An electron in a hexagonal nanocrystal with 24 facets

In nm, the crystal is cut out by x ≤ 3, x − z ≤ 6, x + z ≤ 6 and 2x + z ≤ 8, with their images under rotations by 60° about z. Bound the lowest eigenvalue λ of the continuum −∇² with hard walls, and the confinement energy 38.1λ/m meV for an effective mass of m = 0.2 electron masses.

Bounds are rounded outwards (lower ones down, upper ones up). Gaps, percentages and energies in meV come from the printed bounds.

facet | copies | corners | area | distance from (0, 0, −1/2) | copies×area/distance
x = 3 | 6 | (3, −√3, −3), (3, √3, −3), (3, √3, 2), (3, −√3, 2) | 10√3 | 3 | 20√3
x − z = 6 | 6 | (0, 0, −6), (3, √3, −3), (3, −√3, −3) | 3√6 | 11√2/4 | 72√3/11
x + z = 6 | 6 | (2, −2√3/3, 4), (2, 2√3/3, 4), (0, 0, 6) | 4√6/3 | 13√2/4 | 32√3/13
2x + z = 8 | 6 | (3, −√3, 2), (3, √3, 2), (2, 2√3/3, 4), (2, −2√3/3, 4) | 5√15/3 | 17√5/10 | 100√3/17

The volume is 60√3 + 33√3 + 52√3/3 + 85√3/3 = 416√3/3, and a ball of that volume has a lower level (Faber–Krahn), so λ ≥ 0.6637. A trial state that is constant on scaled copies of the surface gives λ ≤ π²Σ(area/distance)/(3×volume) ≈ π²×60.430/(3×240.18), at most 0.8278.

The section at height z has the area S = 72√3 + 24√3 z + 2√3 z² for −6 ≤ z ≤ −3, 18√3 for −3 ≤ z ≤ 2, 32√3 − 8√3 z + √3 z²/2 for 2 ≤ z ≤ 4 and 72√3 − 24√3 z + 2√3 z² for 4 ≤ z ≤ 6. By Faber–Krahn in the plane it costs at least V = (2.4048255…)²π/S, so the lowest level of −f″ + Vf is a lower bound. With each slab's least V, integrate −f″ + Vf = 0.7f downwards from f(6) = 0:

down to z | largest S | V ≥ | −f′/f
5.5 | 0.8660 | 20.9 | 4.60
5 | 3.464 | 5.24 | 2.32
4.5 | 7.794 | 2.33 | 1.50
4 | 13.86 | 1.31 | 1.05
3.5 | 17.54 | 1.03 | 0.799
3 | 21.65 | 0.839 | 0.622
2.5 | 26.20 | 0.693 | 0.472
2 | 31.18 | 0.582 | 0.333
1.5 | 31.18 | 0.582 | 0.234
1 | 31.18 | 0.582 | 0.156
0.5 | 31.18 | 0.582 | 0.089
0 | 31.18 | 0.582 | 0.028
−0.5 | 31.18 | 0.582 | −0.031
−1 | 31.18 | 0.582 | −0.092
−1.5 | 31.18 | 0.582 | −0.159
−2 | 31.18 | 0.582 | −0.237
−2.5 | 31.18 | 0.582 | −0.337
−3 | 31.18 | 0.582 | −0.478
−3.5 | 31.18 | 0.582 | −0.709
−4 | 21.65 | 0.839 | −0.986
−4.5 | 13.86 | 1.31 | −1.31
−5 | 7.794 | 2.33 | −1.40
−5.5 | 3.464 | 5.24 | 0.578
−6 | 0.8660 | 20.9 | 4.42

With no node, λ ≥ 0.7. Among states even under x → −x and y → −y, Liu's Crouzeix–Raviart bound (10655 faces) puts the first two levels above 0.687 and 1.03. Given the second, Lehmann–Goerisch turns each Ritz upper bound into a lower one, here with polynomials on 44 tetrahedra:

degree | functions | lower | upper | gap/upper | time
2 | 52 | 0.685 | 0.770 | 11% | 10 ms
3 | 182 | 0.7434 | 0.7462 | 0.38% | 20 ms
4 | 440 | 0.74493 | 0.74563 | 0.094% | 40 ms
6 | 1516 | 0.74537 | 0.74550 | 0.017% | 0.2 s

With 0.74537 ≤ λ ≤ 0.74550, the energy is 141.992 to 142.018 meV, of which Faber–Krahn proves 89% and the slices 94%. The lowest level that is odd under x → −x lies in [1.675, 1.693], by the same method, so it is 177.0 to 180.6 meV higher.